Slowest relaxation of exchange of quanta between equally spaced levels

N particles react by
A + C ⇌ 2B, k = 1 forward, 2 back
A + D ⇌ B + C, k = 1 forward, 2 back
B + D ⇌ 2C, k = 1 forward, 1 back
at rates k·nn′/N, or k·n(n − 1)/N for like reactants. Bound the master equation's least nonzero decay rate Δ, over all compositions, as N → ∞.

All bounds are rounded outwards (lower ones down, upper ones up). The percentage width comes from the printed bounds.

Write dp/dt = −Hp/N. Detailed balance holds at A:B:C:D = 2:1:1:1, so H is similar to a sum of positive terms hᵢⱼ, one for each pair of particles. It conserves n(B) + 2n(C) + 3n(D). Two particles: H = [[1,−4], [−1,4]] on AC,BB; H = [[1,−2], [−1,2]] on AD,BC; H = [[1,−2], [−1,2]] on BD,CC; and H = 0 on any other pair. So a pair term has norm 5.

Upper bounds. The fractions obey a′ = −ac − ad + 2b² + 2bc, b′ = 2ac + ad − 4b² − 2bc − bd + c², c′ = −ac + ad + 2b² − 2bc + 2bd − 2c², d′ = −ad + 2bc − bd + c². Near an equilibrium, linear observables are eigenfunctions up to an error of order 1/√N, so each nonzero eigenvalue x of the linearized dynamics is at least Δ. Among the species present, its matrix is minus the Jacobian. For absent species it is instead minus the rate matrix of one such particle in that background, which counts as lost when a reaction leaves two of them. A search for equilibria with low x gave these examples. By composition A:B:C:D,
1:0:0:0 has [[0,0,0,0], [0,0,0,0], [0,0,1,0], [0,0,0,1]], x²(x − 1)² = 0, so Δ ≤ 1.
0:0:0:1 has [[1,0,0,0], [0,1,0,0], [0,0,0,0], [0,0,0,0]], x²(x − 1)² = 0, so Δ ≤ 1.
1:3:18:108 has [[126,−48,−5,1], [−144,168,−32,2], [−90,−192,79,−7], [108,72,−42,4]]/130, x²(8450x² − 24505x + 15917) = 0, so Δ ≤ 0.9823.
2:1:1:1 has [[2,−6,0,2], [−3,11,−4,−1], [0,−4,8,−4], [1,−1,−4,3]]/5, x²(25x² − 120x + 136) = 0, so Δ ≤ (12 − 2√2)/5 ≤ 1.835.
1:1:2:4 has [[6,−8,−1,1], [−8,16,−4,0], [−2,−8,11,−3], [4,0,−6,2]]/8, x²(16x² − 70x + 71) = 0, so Δ ≤ (35 − √89)/16 ≤ 1.598.

Lower bounds. H² sums products of pair terms that coincide (≥ 0), share one particle (T) or are disjoint (R ≥ 0). If T + tR ≥ κH for n particles and some fixed t, averaging over the n-subsets of N particles gives T + tR(n − 3)/(N − 3) ≥ κH(N − 2)/(n − 2). For large N the left side is at most H², so Δ ≥ κ/(n − 2). For n = 3, κ is the least generalized eigenvalue away from the zero mode. On the classes of connected states on which H acts, leaving out repeated spectra:
AAC,ABB: H = [[2,−4], [−2,4]], T = [[2,−4], [−2,4]], κ = 1
AAD,ABC,BBB: H = [[2,−2,0], [−2,3,−12], [0,−1,12]], T = [[2,−4,24], [−4,14,−120], [2,−10,96]], κ² − 9κ + 6 = 0, κ = (9 − √57)/2
ABD,ACC,BBC: H = [[2,−2,−4], [−1,4,−4], [−1,−2,8]], T = [[4,2,−20], [1,10,−24], [−5,−12,44]], 3κ² − 20κ + 19 = 0, κ = (10 − √43)/3
ACD,BBD,BCC: H = [[2,−4,−4], [−1,6,−2], [−1,−2,6]], T = [[4,−4,−12], [−1,18,−14], [−3,−14,26]], 2κ² − 13κ + 17 = 0, κ = (13 − √33)/4
ADD,BCD,CCC: H = [[2,−2,0], [−2,3,−6], [0,−1,6]], T = [[2,−4,12], [−4,10,−36], [2,−6,24]], κ² − 5κ + 2 = 0, κ = (5 − √17)/2
So Δ ≥ 0.438.
For n = 4, t = 1, κ is the least generalized eigenvalue away from the zero mode. On the classes of connected states on which H acts, leaving out repeated spectra:
AAAC,AABB: H = [[3,−4], [−3,4]], T + R = [[6,−8], [−6,8]], κ = 2
AAAD,AABC,ABBB: H = [[3,−2,0], [−3,4,−12], [0,−2,12]], T + R = [[6,−8,24], [−12,30,−132], [6,−22,108]], κ² − 11κ + 14 = 0, κ = (11 − √65)/2
AABD,AACC,ABBC,BBBB: H = [[3,−2,−4,0], [−1,6,−4,0], [−2,−4,9,−24], [0,0,−1,24]], T + R = [[10,4,−28,96], [2,28,−36,96], [−14,−36,92,−672], [2,4,−28,480]], 2κ³ − 59κ² + 398κ − 640 = 0, κ = 2.380
AACD,ABBD,ABCC,BBBC: H = [[4,−4,−4,0], [−2,7,−2,−6], [−2,−2,8,−12], [0,−1,−2,18]], T + R = [[16,−16,−28,72], [−8,38,−4,−108], [−14,−4,72,−240], [6,−18,−40,276]], 7κ³ − 176κ² + 1165κ − 2202 = 0, κ = 3.402
AADD,ABCD,ACCC,BBBD,BBCC: H = [[4,−2,0,0,0], [−4,5,−6,−12,−8], [0,−1,9,0,−4], [0,−1,0,15,−2], [0,−1,−3,−3,14]], T + R = [[12,−12,12,24,16], [−24,42,−42,−156,−80], [4,−7,66,24,−64], [4,−13,12,174,−44], [4,−10,−48,−66,172]], 23κ⁴ − 745κ³ + 8152κ² − 33902κ + 39636 = 0, κ = 1.885
ABDD,ACCD,BBCD,BCCC: H = [[4,−2,−4,0], [−2,5,−4,−6], [−2,−2,10,−6], [0,−1,−2,12]], T + R = [[16,−4,−36,36], [−4,24,−20,−60], [−18,−10,90,−102], [6,−10,−34,126]], 7κ³ − 146κ² + 871κ − 1436 = 0, κ = 2.747
ACDD,BBDD,BCCD,CCCC: H = [[3,−4,−4,0], [−1,8,−2,0], [−2,−4,7,−12], [0,0,−1,12]], T + R = [[10,−8,−20,48], [−2,44,−20,24], [−10,−40,56,−192], [2,4,−16,120]], 5κ³ − 99κ² + 566κ − 936 = 0, κ = 2.945
ADDD,BCDD,CCCD: H = [[3,−2,0], [−3,4,−6], [0,−2,6]], T + R = [[6,−8,12], [−12,22,−42], [6,−14,30]], (κ − 1)(κ − 6) = 0, κ = 1
So Δ ≥ 1/2.

Lower bounds on Δ as n grows. Knabe's version uses only the n-particle gap ε and the pair term's norm, and the other columns are κ/(n − 2):
n | largest matrix | gap ε of H ≥ | Knabe (ε − 5)/(n − 2) | t = 0 | t = 1 | t = 100 | seconds
3 | 3 | 3.438 | none | 0.438 | 0.438 | 0.438 | 0.04
4 | 5 | 4 | none | 1/2 | 1/2 | 1/2 | 0.07
5 | 6 | 4.627 | none | 0.542 | 0.542 | 0.542 | 0.09
7 | 10 | 6 | 1/5 | 3/5 | 3/5 | 3/5 | 0.1
10 | 18 | 8.227 | 0.403 | 0.653 | 0.653 | 0.653 | 0.2
15 | 36 | 12.18 | 0.552 | 0.706 | 0.706 | 0.706 | 0.4
25 | 91 | 20.55 | 0.676 | 0.762 | 0.763 | 0.763 | 1

So 0.763 ≤ Δ ≤ 0.9823, a width of 22% of the upper bound. A worst state (uncertified) at n = 25, t = 100 has mean composition 3:1:2:94%, against 1:2:14:83% for the best equilibrium above.